Anisotropic chiral Rabi model: lowest level of a sector

A doublet (σz = ±1, σ₊ = σ₋† = |↑⟩⟨↓|) couples to untruncated oscillators a and b. In units of a's quantum,
H = a†a + 1.5b†b + 1.5(aσ₊ + a†σ₋) + 0.4(b†σ₊ + bσ₋).
Enclose the lowest energy E among the states that H connects to |0,1,↓⟩ (no quanta in a, one in b).

Bounds are rounded outwards (lower ones down, upper ones up). Gaps, misses and percentage errors come from the printed numbers.

aσ₊ annihilates |0,1,↓⟩, and b†σ₊ and a†σ₋ alternately generate |0,1,↓⟩, |0,2,↑⟩, |1,2,↓⟩, |1,3,↑⟩, |2,3,↓⟩, …. In this chain d(n) = ⟨n|H|n⟩ and β(n) = ⟨n−1|H|n⟩², counting sites from 0.
|j,j+1,↓⟩: d(2j) = j + 1.5(j+1) = 2.5j + 1.5, β(2j) = 2.25j.
|j,j+2,↑⟩: d(2j+1) = j + 1.5(j+2) = 2.5j + 3, β(2j+1) = 0.16(j+2).
Thus d = 1.5, 3, 4, 5.5, 6.5, 8, 9, 10.5, … and β = 0, 0.32, 2.25, 0.48, 4.5, 0.64, 6.75, 0.8, ….

For any weight q > 0, a link can lower the energy by at most qψ(n)² + (β/q)ψ(n−1)², by a completed square. So H ≥ diag R, with R(n) = d(n) − q(n) − β(n+1)/q(n+1) and q(0) = 0. The weights q(2j) = 2.5j and q(2j+1) = 0.4(j+2) give
R(2j) = 2.5j + 1.5 − 2.5j − 0.4 = 1.1,
R(2j+1) = 2.5j + 3 − 0.4(j+2) − 0.9 = 2.1j + 1.3.
So R = 1.1, 1.3, 1.1, 3.4, 1.1, … and E ≥ R(0) = 1.1.

Now keep sites 0 to 4 exact. For the tail, q(2j) = 2j and q(2j+1) = j+2 give
R(2j) = 2.5j + 1.5 − 2j − 0.16 = 0.5j + 1.34,
R(2j+1) = 2.5j + 3 − (j+2) − 1.125 = 1.5j − 0.125.
Beyond site 4, R(n) ≥ R(6) = 2.84 ≥ x = 1.174, so there the pivots of H − x, eliminated inwards by p(n) = d(n) − x − β(n+1)/p(n+1), are at least q(n). From q(5) = 4, rounding down:
p(4): 5.326 − 0.64/4 → 5.166
p(3): 4.326 − 4.5/5.166 → 3.454
p(2): 2.826 − 0.48/3.454 → 2.687
p(1): 1.826 − 2.25/2.687 → 0.988
p(0): 0.326 − 0.32/0.988 → 0.002
All are positive, so E ≥ 1.174. The state ψ = (50, −29, 16, −3, 1) has Σψ² = 3607 and Σdψ² = 3750 + 2523 + 1024 + 49.5 + 6.5 = 7353, and the links subtract 2(1450√0.32 + 464√2.25 + 48√0.48 + 3√4.5) ≥ 3111.7, so ⟨H⟩ ≤ (7353 − 3111.7)/3607 ≤ 1.176.

The coupling lowers the level by S = d(0) − E ≈ 0.324. Each row is a separate certificate, whose pivots keep more digits than the worked ones.
last site kept | lower (pivots) | upper (chain cut there) | gap/S | time
1 | 1.09 | 1.32 | 0.71 | 3 ms
2 | 1.174 | 1.185 | 0.034 | 3 ms
3 | 1.1748 | 1.1776 | 0.0086 | 4 ms
4 | 1.175622 | 1.175697 | 2.3e-4 | 3 ms
6 | 1.17564730 | 1.17564746 | 4.9e-7 | 3 ms
7 | 1.175647367 | 1.175647379 | 3.7e-8 | 3 ms

The bound 1.1 misses by 23% of S, of which 69% is ⟨R⟩ − R(0) and 31% the dropped squares. Uncertified, ⟨a†a⟩ ≈ 0.0752, ⟨b†b⟩ ≈ 1.31 and ⟨σz⟩ ≈ −0.536.

Second-order perturbation theory about site 0 gives 1.5 − 0.32/1.5 ≈ 1.287, which is too high by 34% of S. Fourth order adds (0.32/1.5²)(0.32/1.5 − 2.25/2.5) ≈ −0.098, and the sum, 1.189, is too high by 4.1% of S.

With the couplings scaled by λ, new round weights, and the miss and S taken from each row's upper bound:
λ | bound from the least R | E | its miss/S
0.25 | 1.48400 | [1.48627, 1.48628] | 17%
0.5 | 1.43750 | [1.44018, 1.44019] | 4.5%
1.5 | 0.335 | [0.576, 0.577] | 26%
2 | −1.100 | [−0.248, −0.247] | 49%
3 | −5.60 | [−2.30, −2.29] | 87%